A Delsarte–Yudin test of the harmonic frame {0, 1, 2, 4, 7, 8} modulo 12 as a ground state of 1/r⁴ on ℂP⁵

N = 12 pure states of a system with 6 levels act as classical particles. Unit vectors x and y have the distance r = √(1 − |⟨x,y⟩|²). The energy E sums 1/r⁴ over all 66 pairs, and E₀ is its minimum. The candidate is the states with amplitudes ω^(ja)/√6, where ω = exp(2πi/12), a runs over 0, 1, 2, 4, 7, 8, and j = 0, …, 11.

Bounds are rounded outwards (lower ones down, upper ones up) after allowing for numerical error, which can move even a round value. Unlike other decimals, differences from a bound (also as percentages) use its printed value, and shares of the slack are rounded so that they add up.

Among the a, the differences 1, 2, …, 6 modulo 12 occur 3, 2, 2, 3, 3, 4 times. So |Σ ω^(ja)|² = 1, 7, 4, 3, 1, 4 for j = 1, …, 6, and dividing by 36 gives the squared overlaps.

With t = |⟨x,y⟩|², a pair has f(t) = 1/(1 − t)². The zonal polynomials of ℂP⁵ are P₁ = (6t − 1)/5, P₂ = (28t² − 14t + 1)/15, P₃ = (120t³ − 108t² + 24t − 1)/35, … Decimals are calculated from unrounded values, and then rounded.
t | partners n | f | P₁ | P₂ | P₃
1/36 | 4 | 1296/1225 | −1/6 | 41/972 | −23/1944
1/12 | 2 | 144/121 | −1/10 | 1/540 | 23/2520
1/9 | 3 | 81/64 | −1/15 | −17/1215 | 121/8505
7/36 | 2 | 1296/841 | 1/30 | −43/972 | 181/13608
So E/N = ½ Σ n f = 6.74546. The candidate's structure factors S_k = 1 + Σ n P_k are S₁ = 0, S₂ = 422/405, S₃ = 983/945, so it's a 1-design. Any configuration's S_k are sums of squares, and for h = Σ c_k P_k,
2E/N = 12c₀ − h(1) + Σ n (f − h) + Σ_(k≥1) c_k S_k.
A bound needs h ≤ f and c₁, c₂, … ≥ 0.

Interpolating f at its own 1/36, 1/36, 1/12, 1/12, 1/9, 1/9, 7/36, 7/36 gives Newton coefficients 1296/1225, 93312/42875, 3.63328, 5.3371, 7.59774, 10.3401, 15.2916, 22.0311, and h = 1.64531 + 5.3158 P₁ + 9.79874 P₂ + 11.9023 P₃ + 9.68491 P₄ + 5.12039 P₅ + 1.60463 P₆ + 0.228452 P₇. It proves E₀/N ≥ −12.78, and misses the candidate by (c₂S₂ + c₃S₃ + c₄S₄ + c₅S₅ + c₆S₆ + c₇S₇)/2 ≈ 19.5.

With S₁ = 0 the 11 partners have the mean t = 1/11, so Jensen's inequality suggests a tangent there. At t = 1/11, f = 121/100 and f′ = 1331/500, so the tangent is h = 847/600 + (1331/600) P₁. The slack f − h = (121/500)(t − 1/11)²(16 − 11t)/(1 − t)² is nonnegative on [0, 1). Hence E₀/N ≥ (12c₀ − h(1))/2 = (12 × 847/600 − 363/100)/2, and
6.6550 ≤ E₀/N ≤ 6.7455.

These bounds differ by 0.0905, which is 3.7% of the 2.42 saved over random positions. Of the slack, 35.4% comes from t = 1/36, 0.3% from t = 1/12, 3.1% from t = 1/9 and 61.2% from t = 7/36. The candidate is not a ground state: numerical descent reaches a verified E/N ≤ 6.6551, which is below the candidate's E/N by 0.0904, or over 99% of the gap. So 6.6550 ≤ E₀/N ≤ 6.6551.